The best order of 6 unequal screened charges in a linear harmonic trap

6 classical particles move on the x axis: 4 of kind A (charge q = 1, trap energy 0.5x²) and 2 of kind B (charge q = 2, trap energy x²). A pair at distance r adds qq′ exp(−r)/r. Find the order in the ground state, and enclose its energy E₀.

Bounds, including the cost of other orders, are rounded outwards (lower ones down, upper ones up), and the closest rival's energy down and its slack up. Percentages come from the printed bounds.

Clusters first. Write each trap energy as kx²/2. The k total 8, so Lagrange's identity bounds the trap energy below by Σ_pairs kk′r²/16, and each pair can be minimized alone.
pair | number | energy | best r | minimum
AA | 6 | (1/16)r² + exp(−r)/r | 1.61 | 0.2862
AB | 8 | (1/8)r² + 2 exp(−r)/r | 1.61 | 0.5723
BB | 1 | (1/4)r² + 4 exp(−r)/r | 1.61 | 1.1446
So E₀ ≥ 7.44. The sum of a triple's three such pair energies has the minimum (certified as below) AAA 1.077 (×4), ABA 1.704 (×12), ABB 2.777 (×4). Each pair lies in 4 triples, and dividing the total by 4 gives E₀ ≥ 8.96. The 15 clusters of 4, divided by 6, give 10.32. The 6 clusters of 5, divided by 4, give 11.48.

In a fixed order each pair energy is convex in x′ − x, so it lies above its tangent at trial positions, a constant force qq′ e⁻ʳ(1 + r)/r². The particles then decouple. With G the net force on one from the others, minimizing kx²/2 − Gx gives E ≥ E_trial − Σ (kx − G)²/(2k) for that whole order. Take AABBAA at −2.03, −1.29, −0.47, 0.47, 1.29, 2.03. For each later particle, a row gives the distance, the pair energy and the force on that particle.
A₁ | 0.74, 0.644749, 1.516 | 1.56, 0.269405, 0.442 | 2.5, 0.065668, 0.092 | 3.32, 0.010889, 0.014 | 4.06, 0.004249, 0.005
A₂ | 0.82, 1.074224, 2.384 | 1.76, 0.195506, 0.307 | 2.58, 0.02937, 0.041 | 3.32, 0.010889, 0.014
B₃ | 0.94, 1.662246, 3.431 | 1.76, 0.195506, 0.307 | 2.5, 0.065668, 0.092
B₄ | 0.82, 1.074224, 2.384 | 1.56, 0.269405, 0.442
A₅ | 0.74, 0.644749, 1.516
particle | G | kx | slack
A₁ | −2.069 | −2.03 | 0.000761
A₂ | −1.23 | −1.29 | 0.00180
B₃ | −1.004 | −0.94 | 0.00102
B₄ | 1.004 | 0.94 | 0.00102
A₅ | 1.23 | 1.29 | 0.00180
A₆ | 2.069 | 2.03 | 0.000761
The rows' pair energies sum to 0.99496 + 1.309989 + 1.92342 + 1.343629 + 0.644749, and the trap adds 6.226800. The minimum for AABBAA is therefore in [12.4363, 12.4436].

trial for AABBAA | lower | upper | gap/E₀
equal spacing 0.8 from −2, matched to the equilibrium | 10.5 | 12.7 | 18%
equilibrium rounded to 0.1 | 12.09 | 12.48 | 3.1%
equilibrium rounded to 0.01 | 12.4363 | 12.4436 | 0.059%
equilibrium rounded to 0.001 | 12.443108 | 12.443123 | 0.00012%
Measured from the final upper bound, the cluster bounds leave 40%, 28%, 17% and 7.7%.

The closest rival, AAABBA, taken at −2.07, −1.34, −0.71, 0.06, 1.02, 1.97, has the unbalanced forces −0.03, −0.015, 0.102, −0.081, 0.022, −0.008, so it can't go below its energy less its slack, 12.557 − 0.008 = 12.549. Certifying all 9 orders (up to reflection) at their equilibria, in interval arithmetic, took 0.01 s.
rank | order | spacings | E, at least
1 | AABBAA | 0.75, 0.82, 0.94, 0.82, 0.75 | 12.443121
2 | AAABBA | 0.73, 0.63, 0.76, 0.96, 0.95 | 12.557
3 | AABABA | 0.74, 0.81, 0.76, 0.78, 0.94 | 12.569
4 | ABAABA | 0.94, 0.77, 0.59, 0.77, 0.94 | 12.723
5 | AAABAB | 0.73, 0.63, 0.76, 0.77, 0.83 | 12.848
6 | AABAAB | 0.74, 0.81, 0.75, 0.60, 0.82 | 12.888
7 | AAAABB | 0.73, 0.62, 0.59, 0.75, 1.03 | 12.935
8 | ABAAAB | 0.94, 0.76, 0.58, 0.59, 0.82 | 13.051
9 | BAAAAB | 0.81, 0.59, 0.57, 0.59, 0.81 | 13.382
The first equilibrium's energy is at most 12.443122. So 12.443121 ≤ E₀ ≤ 12.443122, and the ground state is AABBAA. Any inequivalent order costs at least 0.11 more, about 0.88% of E₀.